Temple's bound with a proved gap for a 16-site piece of the square lattice in the Hubbard model

The sites, with one orbital each, lie on a square grid:

 1   2   3   4   5
     6   7   8   9  10  11  12
                13  14  15  16

The 21 nearest-neighbour bonds are 1–2–3–4–5, 6–7–…–12, 13–14–15–16, 2–6, 3–7, 4–8, 5–9, 9–13, 10–14, 11–15 and 12–16. The Hamiltonian is H = −t Σ hᵢⱼ + U Σ nᵢ↑nᵢ↓, where hᵢⱼ = Σσ (c†ᵢσ cⱼσ + h.c.) hops along a bond. Here t = 1 and U = 8, so energies are in units of t.

With four electrons and total spin 0, this finite lattice model has 5,440 multiplets, with energies E₀ ≤ E₁ ≤ …. We bound E₀ from both sides, using only products of the Hamiltonian with vectors.

Bounds are rounded outwards: lower ones (including Temple's ρ) down, and upper ones (the mean energies) up. Differences and percentages come from the printed numbers.

Temple's inequality says that a state with mean energy m and variance σ² gives E₀ ≥ m − σ²/(ρ − m), provided that m < ρ ≤ E₁. It follows from ⟨(H − E₀)(H − ρ)⟩ ≥ 0. A Ritz value for E₁ is an upper bound, so it can't serve as ρ. But the repulsion is positive, so no level Eⱼ falls as U grows, and at U = 0 all are known. The one-electron levels are ±2.8398, ±2.4998, ±1.9034, ±1.3317, ±0.8054, ±0.6385, ±0.4833 and 0 (twice). Listing their occupations from the lowest up, the free singlets begin:

level | occupations | energy
E₀ | 22 | −10.6792
E₁ | 211 | −10.0828
E₂ | 121 | −9.7428
E₃ | 2101 | −9.5111
E₄ | 202 | −9.4864
E₅ | 1201 | −9.1711

The free E₁ gives ρ = −10.083, but at U = 8 the best trial state has m = −9.7383095, which is above it. So start from E₃ ≥ −9.512 and raise U in steps, with the start and the steps planned from the numerical low spectrum up to the final U. Eⱼ ≥ x means that at most j levels lie below x, so finding i of them in a window under x leaves at most j − i below the window, there and at all larger U. Residuals verify each value to 10⁻⁴ (0.06 s in all, without the planning).

U | known | eigenvalues found below that | conclusion
0.8 | E₃ ≥ −9.512 | −9.5218 | E₂ ≥ −9.522
2.5 | E₂ ≥ −9.522 | −9.5332 | E₁ ≥ −9.534

So ρ = −9.534 is valid at U = 8, whereas such a chain from E₂ is estimated to end near −9.76. The trial states are Lanczos vectors grown from the free ground singlet, which has Σ⟨nᵢ↑nᵢ↓⟩ = 0.00024 + 0.01073 + 0.03338 + 0.02430 + 0.00482 + 0.00635 + 0.02938 + 0.02662 + 0.02789 + 0.03153 + 0.02842 + 0.00444 + 0.00582 + 0.02773 + 0.02853 + 0.00449 = 0.29467, and so m ≈ −10.6792 + 8×0.29467. The tridiagonal matrix begins with −8.32, 3.38, 9.71, 4.01, 3.56 on its diagonal and 3.96, 4.63, 9.79, 4.88 beside it. Lehmann's bound is Temple's for the vector of the same Krylov space that makes it highest. Widths are shares of the 1.42 that m gains in all.

Lanczos steps | m ≥ E₀ | σ² | ρ − m | Temple | width | Lehmann | width
0 | −8.321 | 15.7 | −1.213 | no bound | – | no bound | –
1 | −9.534 | 1.84 | 0.000 | no bound | – | no bound | –
2 | −9.636 | 0.542 | 0.102 | −15.0 | 378% | −13.9 | 300%
3 | −9.7007 | 0.178 | 0.1667 | −10.77 | 75% | −10.48 | 55%
4 | −9.717 | 0.0966 | 0.183 | −10.25 | 38% | −10.02 | 21%
6 | −9.7343 | 0.0198 | 0.2003 | −9.834 | 7.0% | −9.786 | 3.6%
8 | −9.737 | 0.00368 | 0.203 | −9.756 | 1.3% | −9.748 | 0.77%
10 | −9.73809 | 0.000937 | 0.20409 | −9.7427 | 0.32% | −9.7405 | 0.17%
12 | −9.73826 | 0.000218 | 0.20426 | −9.7394 | 0.080% | −9.73883 | 0.040%
15 | −9.738303 | 0.000023 | 0.204303 | −9.73842 | 0.0082% | −9.738363 | 0.0042%
20 | −9.7383095 | 0.0000028 | 0.2043095 | −9.738324 | 0.0010% | −9.738314 | 0.00032%

Taking E₀ ≈ −9.7383095, after six steps the upper bound is off by 0.0040 and Temple's by 0.096. The inequality allows the admixed states to sit at ρ, 0.204 above E₀, while their typical excitation energy σ²/(m − E₀) is 0.0198/0.0040 ≈ 5.0. The numerical E₁ ≈ −9.088 in place of ρ would narrow Temple's last bracket by a factor of 3.18. Temple's last bound is −9.738324, and Lehmann's best gives −9.738314 ≤ E₀ ≤ −9.7383095. This singlet is nondegenerate, with the next at least 0.2043095 higher.